Borromean windows of AABB and its parts, in exponential wells

Particles move in the three-dimensional continuum at zero total momentum, with H = Σkᵢpᵢ² + gΣxᵢⱼ v(rᵢⱼ), p = −i∇ and v(r) = −exp(−r). Here k = ħ²/2m is 1/4 for A and 1 for B, and x is 0.4 for AA, 1 for AB and 0 for BB. Like particles are bosons. For AAB, ABB and AABB, numbered as written, bound the critical g above which H has negative spectrum. Which can be bound while none of their parts is?

Bounds are rounded outwards (lower ones down, upper ones up), which can only narrow a proved window. The table's ratios come from the printed bounds, and are also rounded outwards.

Counting nodes at zero energy shows that p² + gv first binds at g₀ ∈ [1.4457, 1.4458]. So a pair binds at g₀(kᵢ + kⱼ)/x, which is in [1.807, 1.808] for AA and [1.807, 1.808] for AB.
If the kinetic energy T is at least Σaᵢⱼpᵢⱼ², with each pᵢⱼ conjugate to rᵢⱼ, then H ≥ 0 for g ≤ g₀ min(a/x). The naive shares (kᵢ + kⱼ)/(number of bodies − 1) drop each pair's overall motion, and Hall and Post's (kᵢ + kⱼ)(mᵢ + mⱼ)/Σm do not. Better still, take a simplex with squared edges Dᵢⱼ, put (Dⱼₗ − Dᵢₗ)/2Dᵢⱼ of each spectator's pₗ into pᵢⱼ, match T whenever pᵢ = −pⱼ and the rest vanish, and tune D until a is nearly proportional to x. Shares and their equations are exact rationals, used unrounded, and decimals of a/x are rounded down. In the other direction, a trial state has negative energy above g = ⟨T⟩/⟨−Σxv⟩.

AAB. For AA and AB, the naive a/x = (5/8, 5/8) gives 0.903, and Hall and Post's (10/9, 25/36) gives 1.003. Edges D₁₂ = 25 and D₁₃ = 38 give p₁₂ = (p₁ − p₂)/2 and p₁₃ = (p₁ − p₃)/2 + (13/76)p₂. Matching needs
a₁₂ + 0.2164 a₁₃ ≈ 0.5
(1/4) a₁₂ + 1.4503 a₁₃ ≈ 1.25
so T ≈ 0.3256 p₁₂² + 0.8058 (p₁₃² + p₂₃²). Now a/x ≥ (0.8140, 0.8057), and nothing binds up to 1.164. A Gaussian with ⟨r²⟩ ≈ (11.4, 16.3) has ⟨T⟩ ≤ 0.2865 and ⟨Σxv⟩ ≤ −0.1617, so its energy is negative from g = 1.772.

ABB. For AB, the naive a/x = 5/8 gives 0.903, and Hall and Post's 25/24 gives 1.505. Edges D₁₂ = 34 and D₂₃ = 61 give p₁₂ = (p₁ − p₂)/2 + (27/68)p₃ and p₂₃ = (p₂ − p₃)/2. Matching needs
(4673/4624) a₁₂ + (1/4) a₂₃ = 5/4
(3721/2312) a₁₂ + a₂₃ = 2
so T = (2312/1875) (p₁₂² + p₁₃²) + (29/1875) p₂₃². Now a/x ≥ 1.233, and nothing binds up to 1.782. A Gaussian with ⟨r²⟩ ≈ (15.1, 27.1) has ⟨T⟩ ≤ 0.3696 and ⟨Σxv⟩ ≤ −0.1366, so its energy is negative from g = 2.706.

AABB. For AA and AB, the naive a/x = (5/12, 5/12) gives 0.602, and Hall and Post's (1, 5/8) gives 0.903. Edges D₁₂ = 32, D₁₃ = 61 and D₃₄ = 100 give p₁₂ = (p₁ − p₂)/2, p₁₃ = (p₁ − p₃)/2 + (29/122)p₂ + (39/122)p₄ and p₃₄ = (p₃ − p₄)/2. Matching needs
a₁₂ + 0.2752 a₁₃ ≈ 0.5
(1/4) a₁₂ + 1.5834 a₁₃ + (1/4) a₃₄ ≈ 1.25
2.6874 a₁₃ + a₃₄ ≈ 2
so T ≈ 0.2959 p₁₂² + 0.7416 (p₁₃² + p₁₄² + p₂₃² + p₂₄²) + 0.007015 p₃₄². Now a/x ≥ (0.7397, 0.7415), and nothing binds up to 1.069. A Gaussian with ⟨r²⟩ ≈ (9.30, 16.4, 26.6) has ⟨T⟩ ≤ 0.4796 and ⟨Σxv⟩ ≤ −0.2938, so its energy is negative from g = 1.633.

Sums of correlated Gaussians (their number and time in brackets) give upper bounds. A cluster also has negative spectrum once any part of it does, which gives the better upper bound 1.808 for ABB (from AB). The last column is the critical g relative to the g at which one of the cluster's pairs first binds, so it is at most 1.
cluster | critical g ≥ | ≤, small basis | ≤, large basis | ratio
AAB | 1.164 | 1.414 (8, 0.2 s) | 1.404 (32, 1.6 s) | [0.643, 0.777]
ABB | 1.782 | 1.816 (8, 0.1 s) | 1.809 (32, 0.8 s) | [0.985, 1.000]
AABB | 1.069 | 1.322 (10, 0.5 s) | 1.315 (48, 10 s) | [0.591, 0.728]
AAB is bound with no bound part for 1.404 < g ≤ 1.807. For ABB no window below the pair's 1.807 is proved. AABB has negative spectrum before any pair does, but AAB is only excluded up to 1.164, so which of them binds first is undecided.